Rotational levels of ⁹Be⁷⁹Br up to J = 80

For the ²Σ⁺ state of ⁹Be⁷⁹Br, with electron spin ignored, let ρ = r/(1.99 Å) > 0 be the scaled bond length and z = 1 − 1/ρ. At rotational quantum number J, in cm⁻¹,

H_J = 0.5263(−d²/dρ² + J(J + 1)/ρ²) + V, V = 226800z² − 172000z³ − 174000z⁴ − 120000z⁵ + 3000000z⁶.

The constant B = 0.5263 belongs to the reduced mass 8.0885 u. V was fitted to CCSD(T)/def2-TZVPP energies from 1.71 to 2.43 Å (rms error 2 cm⁻¹ about its unrounded minimum) and made to keep a single well outside that range; the rounded numbers define H_J.

Bound the lowest eigenvalue E(J) for J ≤ 80, and the rotational constant B₀ = 0.5263⟨1/ρ²⟩ of the J = 0 state. All claims are about this model, not about experiment.

Bounds, including the coefficients of linear ones, the range of B₀'s percentage change and any figure marked "at least", are rounded outwards (lower ones down, upper ones up). Gaps and percentages come from the printed numbers.

By Sturm's theorem V ≥ 180550z² for all z < 1. The right side is Kratzer's potential, 180550/ρ² − 361100/ρ + 180550. Its 1/ρ² term joins the centrifugal one, leaving a Coulomb problem at any J. With g = 180550/0.5263 = 343055.292 and n = ½ + √(g + (J + ½)²),

E(J) ≥ 180550·(1 − g/n²).

At J = 0, n = 586.209434 and E ≥ 307.9; at J = 80, n = 591.715309 and E ≥ 3646.6. The curve 180000z², also under V and with its own g = 342010.260, gives a lower bound β on the next level when n is raised by 1.

Trial functions ρ^p exp(−bρ) have rational moments. For J = 0 take p = 655.6 and b = 654, so that (1311.2 − k)⟨zᵏ⁺¹⟩ = (3.2 − 2k)⟨zᵏ⟩ + k⟨zᵏ⁻¹⟩ and ⟨z⟩ = 0.00244, ⟨z²⟩ = 0.000765477, ⟨z³⟩ = 3.26×10⁻⁶, ⟨z⁴⟩ = 1.75×10⁻⁶, ⟨z⁵⟩ = 3.56×10⁻⁹ and ⟨z⁶⟩ = 6.67×10⁻⁹. The kinetic energy is 0.5263·654²/1310.2 = 171.811 and ⟨V⟩ = 173.610 − 0.561 − 0.304 − 0.0004 + 0.020. The sum ε, rounded up below, is an upper bound, and with the variance σ² Temple's lower bound is ε − σ²/(β − ε).

J | Kratzer's bound | p | b | ε | σ² | β | Temple's bound
0 | 307.9 | 655.6 | 654 | 344.58 | 79.7 | 919.9 | 344.43
20 | 528.2 | 655.2 | 653 | 564.52 | 79.6 | 1139 | 564.37
40 | 1164.8 | 654.1 | 650 | 1200.96 | 80.4 | 1772.4 | 1200.81
60 | 2209.0 | 652.1 | 645 | 2246.75 | 81.0 | 2811.2 | 2246.59
80 | 3646.6 | 649.4 | 638 | 3690.14 | 82.1 | 4241.4 | 3689.98

At J = 80 the gap between the bounds, relative to the rotational energy 3346, is 1.3% with Kratzer's curve (200 ms) and 0.0048% with Temple's (60 ms, given β). Mixing in the powers ρ^(p−2) to ρ^(p+2) gives [3690.089709, 3690.089751], or 1.3×10⁻⁶% (3 ms, given β, p and b), and with ρ^(p−4) to ρ^(p+4) the gap is 3.0×10⁻⁸% (5 ms). Those nine functions give 344.537123 ≤ E(0) ≤ 344.537124, 564.477966 ≤ E(20) ≤ 564.477967, 1200.911180 ≤ E(40) ≤ 1200.911181, 2246.703058 ≤ E(60) ≤ 2246.703059 and 3690.089744 ≤ E(80) ≤ 3690.089745.

H_J is linear in λ = J(J + 1), so E is a minimum of linear functions and concave in λ. It lies above the chord from λ = 0 to 6480, and below the line given by the J = 0 trial function, whose ⟨1/ρ²⟩ is 1308²/(1311.2·1310.2). For all 81 values of J at once,

344.537 + 0.516288λ ≤ E(J) ≤ 344.58 + 0.524134λ.

At J = 40 (λ = 1640) this reads 1191.24932 ≤ E ≤ 1204.15976. The chord loses 9.7 there, against 36 for Kratzer's curve.

B₀ is the slope at λ = 0, so it lies between the slopes of the chords on either side. The operator is just as well defined for the unphysical λ = ±¼. Thirteen functions give E ≥ 344.406077949 at λ = −¼, E ≤ 344.537123491 at 0 and E ≥ 344.668168878 at ¼, so 0.52418154 ≤ B₀ ≤ 0.52418217. Zero-point motion thus changes the rotational constant of ⁹Be⁷⁹Br by −0.4026% to −0.4023%. Dunham's first-order estimate, with ω = 2√(0.5263·226800) and a₁ = −172000/226800 − 2, is B + 3B²(1 + a₁)/ω = 0.52418538, too high by at least 3.2×10⁻⁶.

Concavity also makes the rigid rotor E(0) + B₀λ an upper bound. Its certified excess, beside the usual centrifugal estimate (0.5263²/226800)λ², is:

J | excess | estimate
20 | [0.21540, 0.21567] | 0.215438
40 | [3.2836, 3.2848] | 3.2848186
60 | [16.3385, 16.3409] | 16.3601
80 | [51.1437, 51.1479] | 51.283

At J = 80 the estimate is too high by at least 0.13.

Gaps and ratios use the printed bounds unless stated. Intermediate decimals and uncertified values are each rounded from full precision.